Ground state of a quantum tree with seven Dirichlet ends

The wires are AB, BC, BD, CE, DG, EF, GH, GI, IJ, IK, JL, KM, MN, BO, CO, DO, EO, JO, KO, MO of length 1. On each, the Hamiltonian is −d²/dx². At an end marked O, ψ = 0. At the vertices A to N, ψ is continuous and its outgoing slopes add up to zero. Bound the lowest level λ₁.

Bounds are rounded outwards (lower ones down, upper ones up), and the tabulated energies are rounded up. Gaps come from the printed bounds.

The total length is 20, and cutting AB, EF, GH, JL or MN would isolate a part from O, so rearrangement onto an interval with one free end gives λ₁ ≥ π²/1600 ≥ 0.00616.

The torsion function w solves −w″ = 1. Its vertex values, named after the vertices, obey Σ(own − neighbour's)/ℓ = Σℓ/2, summed over a vertex's wires, of lengths ℓ:

2A − 2B = 1
−A + 4B − C − D = 2
−2B + 6C − 2E = 3
−2B + 6D − 2G = 3
−2C + 6E − 2F = 3
−2E + 2F = 1
−2D + 6G − 2H − 2I = 3
−2G + 2H = 1
−2G + 6I − 2J − 2K = 3
−2I + 6J − 2L = 3
−2I + 6K − 2M = 3
−2J + 2L = 1
−2K + 6M − 2N = 3
−2M + 2N = 1

So (A, B, C, D, E, F, G, H, I, J, K, L, M, N) = (938, 775, 636, 874, 644, 807, 1358, 1521, 1190, 921, 802, 1084, 727, 890)/326.

wire | ℓ | w, with x from the first end | maximum | ∫w | ∫w²
AB | 1 | 469/163 − x²/2 | 2.877 at A | 2.711 | 7.37
BC | 1 | 775/326 + 12x/163 − x²/2 | 2.380 at x = 12/163 | 2.247 | 5.07
BD | 1 | 775/326 + 131x/163 − x²/2 | 2.700 at x = 131/163 | 2.612 | 6.83
CE | 1 | 318/163 + 171x/326 − x²/2 | 2.088 at x = 171/326 | 2.047 | 4.19
DG | 1 | 437/163 + 647x/326 − x²/2 | 4.166 at G | 3.507 | 12.48
EF | 1 | 322/163 + x − x²/2 | 2.475 at F | 2.309 | 5.35
GH | 1 | 679/163 + x − x²/2 | 4.666 at H | 4.499 | 20.26
GI | 1 | 679/163 − 5x/326 − x²/2 | 4.166 at G | 3.991 | 15.95
IJ | 1 | 595/163 − 53x/163 − x²/2 | 3.650 at I | 3.321 | 11.09
IK | 1 | 595/163 − 225x/326 − x²/2 | 3.650 at I | 3.139 | 9.97
JL | 1 | 921/326 + x − x²/2 | 3.325 at L | 3.158 | 10.00
KM | 1 | 401/163 + 44x/163 − x²/2 | 2.497 at x = 44/163 | 2.428 | 5.90
MN | 1 | 727/326 + x − x²/2 | 2.730 at N | 2.563 | 6.59
BO | 1 | 775/326 − 306x/163 − x²/2 | 2.377 at B | 1.272 | 2.09
CO | 1 | 318/163 − 473x/326 − x²/2 | 1.951 at C | 1.059 | 1.44
DO | 1 | 437/163 − 711x/326 − x²/2 | 2.681 at D | 1.424 | 2.63
EO | 1 | 322/163 − 481x/326 − x²/2 | 1.975 at E | 1.071 | 1.47
JO | 1 | 921/326 − 379x/163 − x²/2 | 2.825 at J | 1.496 | 2.90
KO | 1 | 401/163 − 639x/326 − x²/2 | 2.460 at K | 1.313 | 2.23
MO | 1 | 727/326 − 282x/163 − x²/2 | 2.230 at M | 1.198 | 1.85

For a positive function, the least value of −w″/w is a lower bound (Barta), so λ₁ ≥ 1/max w ≥ 0.2143. As a trial state, w gives λ₁ ≤ ∫w/∫w² ≈ 47.37/135.7, at most 0.3491.

Grounding one more vertex (ψ = 0 there) gives a lowest level of at most λ₂. The new torsion function peaks at 75/17 for A, 4 for B, 4.453 for C, 93/32 for D, 55/12 for E, 4.626 for F, 40/17 for G, 2.806 for H, 28/11 for I, 3.784 for J, 3.857 for K, 17/4 for L, 4.369 for M and 4.526 for N. With G grounded it has A = 77/34, B = 30/17, C = 29/17, D = 37/34, E = 63/34, F = 40/17, H = 1/2, I = 5/3, J = 11/6, K = 5/3, L = 7/3, M = 11/6, N = 7/3 and peaks at F, so Barta gives λ₂ ≥ 0.425.

With more digits, the energy of w is 47.3661/135.683 ≈ 0.34909, and its variance is 20/135.683 − 0.34909² ≈ 0.02554. Temple's bound is 0.34909 − 0.02554/(0.425 − 0.34909), so λ₁ ≥ 0.0126, no better than Barta's 0.2143. Each further step solves −v″ = w and replaces w by v. The table gives its energy and variance, and Temple's bound both with λ₂ ≥ 0.425 and with λ₂ ≥ 0.571, which an exact count of levels proves.

step | upper | variance | lower, with 0.425 | with 0.571 | smaller gap/upper | time so far
1 | 0.3491 | 0.02554 | 0.0126 | 0.2340 | 33% | <1 ms
2 | 0.32942 | 0.00201 | 0.3083 | 0.3210 | 2.6% | 4 ms
3 | 0.32485 | 0.00050 | 0.3198 | 0.3228 | 0.63% | 8 ms
4 | 0.32365 | 0.000132 | 0.32234 | 0.32311 | 0.17% | 10 ms

With the bound on λ₂ at 1.76 times the last energy, this converges slowly. On a wire of length ℓ, a solution of energy k² is fixed by its end values, which allows an exact count. The number of levels below k² is Σ⌊kℓ/π⌋ plus the number of negative Gaussian pivots of the vertex matrix with diagonal Σ cot kℓ and off-diagonals −1/sin kℓ.

Here every kℓ is below π, so only the pivots count.

k | pivots, A to N | count
0.5684 | 1.57, 4.06, 3.85, 3.66, 3.75, 0.646, 3.73, 0.639, 2.43, 3.28, 2.66, 0.268, 2.21, 0.0062 | 0
0.5685 | 1.57, 4.06, 3.85, 3.66, 3.75, 0.646, 3.72, 0.639, 2.43, 3.27, 2.66, 0.267, 2.20, −0.00026 | 1

The count alone gives 0.32307 ≤ λ₁ ≤ 0.32320. The iteration's best lower bound is sharper, so in all 0.32311 ≤ λ₁ ≤ 0.32320.